Weighted Anderson clusters for a spin-(½, 1, ½, 1, ½) Heisenberg strip with five sites, one triangle and one pendant spin per cell

Each cell n ∈ ℤ has spins aₙ, bₙ, cₙ, dₙ and fₙ of lengths ½, 1, ½, 1 and ½ (ħ = 1), and

H = Σₙ [−aₙ·bₙ − aₙ·cₙ + bₙ·cₙ + bₙ·fₙ + fₙ·bₙ₊₁ − cₙ·dₙ].

Bound the ground-state energy per cell, e, by sharing each coupling among its copies in a finite cluster, equally and then optimally.

Gaps come from the printed, rounded bounds.

If the translates of K add up to H, then e is at least K's lowest level. All bounds are verified and rounded outwards. On the consecutive sites f₁, a₂, b₂, c₂, d₂, f₂ (written f₁…f₂), equal shares give

K = −a₂·b₂ − a₂·c₂ + b₂·c₂ + b₂·f₂ + f₁·b₂ − c₂·d₂.

The sectors of K begin at −2.382 for total spin 0 (6 multiplets), −3.0542 for 1 (13), −3.050 for 2 (11), −1.907 for 3 (5) and 0.25 for 4 (1). So e ≥ −3.055.

On a₁…b₂, equal shares give

K = −(1/2) (a₁·b₁ + a₂·b₂) − a₁·c₁ + b₁·c₁ + b₁·f₁ + f₁·b₂ − c₁·d₁.

The lowest sectors of K begin at −3.065 for total spin 0 (13 multiplets), −3.1013 for 1 (30), −3.061 for 2 (29) and −2.933 for 3 (17). So e ≥ −3.102.

The lowest multiplet has ⟨a₁·b₁⟩ = 0.13 and ⟨a₂·b₂⟩ = 0.47. To first order, moving part of a negative coupling to a copy with a lower mean raises the level. Optimizing and rounding gives

K = −0.95 a₁·b₁ − 0.05 a₂·b₂ − a₁·c₁ + b₁·c₁ + b₁·f₁ + f₁·b₂ − c₁·d₁.

The lowest sectors of K begin at −2.992 for total spin 0, −3.033 for 1, −2.982 for 2 and −2.844 for 3. So e ≥ −3.033.

Matrix-product states of bond dimension χ give e ≤ −2.766 (χ = 2), −2.828 (χ = 4), −2.838 (χ = 8), −2.841 (χ = 16), −2.842 (χ = 32) and −2.843 (χ = 48). For 10 of the 22 clusters tried, picked by their results, the table has the lower bound with equal shares, that level's total spin, and the bound with optimized shares. A gap is the distance to −2.843 as a fraction of |e| ≈ 2.843.

cluster | spins | states | equal shares | total spin | gap | optimized | gap | time
f₁…f₂ | 6 | 144 | −3.055 | 1 | 7.5% | −3.055 | 7.5% | 0.03 s
a₁…b₂ | 7 | 432 | −3.102 | 1 | 9.1% | −3.033 | 6.7% | 0.06 s
f₁…b₃ | 8 | 864 | −3.068 | ½ | 7.9% | −2.958 | 4.0% | 0.07 s
c₁…a₃ | 9 | 1728 | −3.091 | degenerate | 8.7% | −3.055 | 7.5% | 0.1 s
f₁…c₃ | 9 | 1728 | −3.036 | 1 | 6.8% | −2.944 | 3.6% | 0.2 s
a₁…d₂ | 9 | 2592 | −2.977 | ½ | 4.7% | −2.977 | 4.7% | 0.05 s
b₁…f₂ | 9 | 2592 | −3.054 | 3/2 | 7.4% | −2.939 | 3.4% | 0.2 s
d₁…b₃ | 9 | 2592 | −3.068 | degenerate | 7.9% | −2.958 | 4.0% | 0.2 s
a₁…f₂ | 10 | 5184 | −2.981 | 1 | 4.9% | −2.934 | 3.2% | 0.5 s
f₁…f₃ | 11 | 10368 | −2.958 | 3/2 | 4.0% | −2.907 | 2.3% | 0.7 s

So −2.907 ≤ e ≤ −2.843. The lower bound comes from the row f₁…f₃, whose shares are listed below. Optimized, b₁…f₂ already beats the −2.958 of eleven spins with equal shares. The cluster c₁…a₃, which cuts a₁·c₁, b₁·c₁, b₁·f₁ on the left and a₃·b₃, a₃·c₃, f₂·b₃ on the right, leaves an optimized gap of 0.212, which is 2.2 times the 0.096 of b₁…f₂, which cuts a₁·b₁, a₁·c₁, f₀·b₁ on the left and f₂·b₃ on the right. On b₁…f₂ optimizing gains 0.115. With the rest kept equal, reweighting bₙ·cₙ and bₙ·fₙ alone recovers 87% of the unrounded gain; cₙ·dₙ alone, 4% (separate gains need not add up).

On f₁…f₃, the rounded shares below, listed from left to right, prove e ≥ −2.907. At the optimum, some state of the lowest level gives all copies of a term one mean. The means are uncertified.

term | copies' means at equal shares | new shares | common mean at the optimum | trial state
aₙ·bₙ | 0.39, 0.39 | −0.5, −0.5 | 0.398 | 0.383
aₙ·cₙ | −0.13, −0.13 | −0.5, −0.5 | −0.137 | −0.125
bₙ·cₙ | −0.75, −0.75 | 0.5, 0.5 | −0.784 | −0.782
bₙ·fₙ | −0.66, −0.85 | 0.76, 0.24 | −0.710 | −0.680
fₙ·bₙ₊₁ | −0.85, −0.66 | 0.24, 0.76 | −0.710 | −0.680
cₙ·dₙ | 0.44, 0.44 | −0.5, −0.5 | 0.440 | 0.443

With coupling J on aₙ·bₙ, aₙ·cₙ and cₙ·dₙ, the cluster a₁…b₂ has these rounded best shares. The upper bounds use χ ≤ 16.

J | equal-share bound | shares of aₙ·bₙ | e ≥ | e ≤
−0.25 | −2.579 | −0.25, 0 | −2.566 | −2.374
−0.5 | −2.743 | −0.5, 0 | −2.715 | −2.513
−1.5 | −3.492 | −1.5, 0 | −3.377 | −3.209
−2 | −3.904 | −2, 0 | −3.747 | −3.610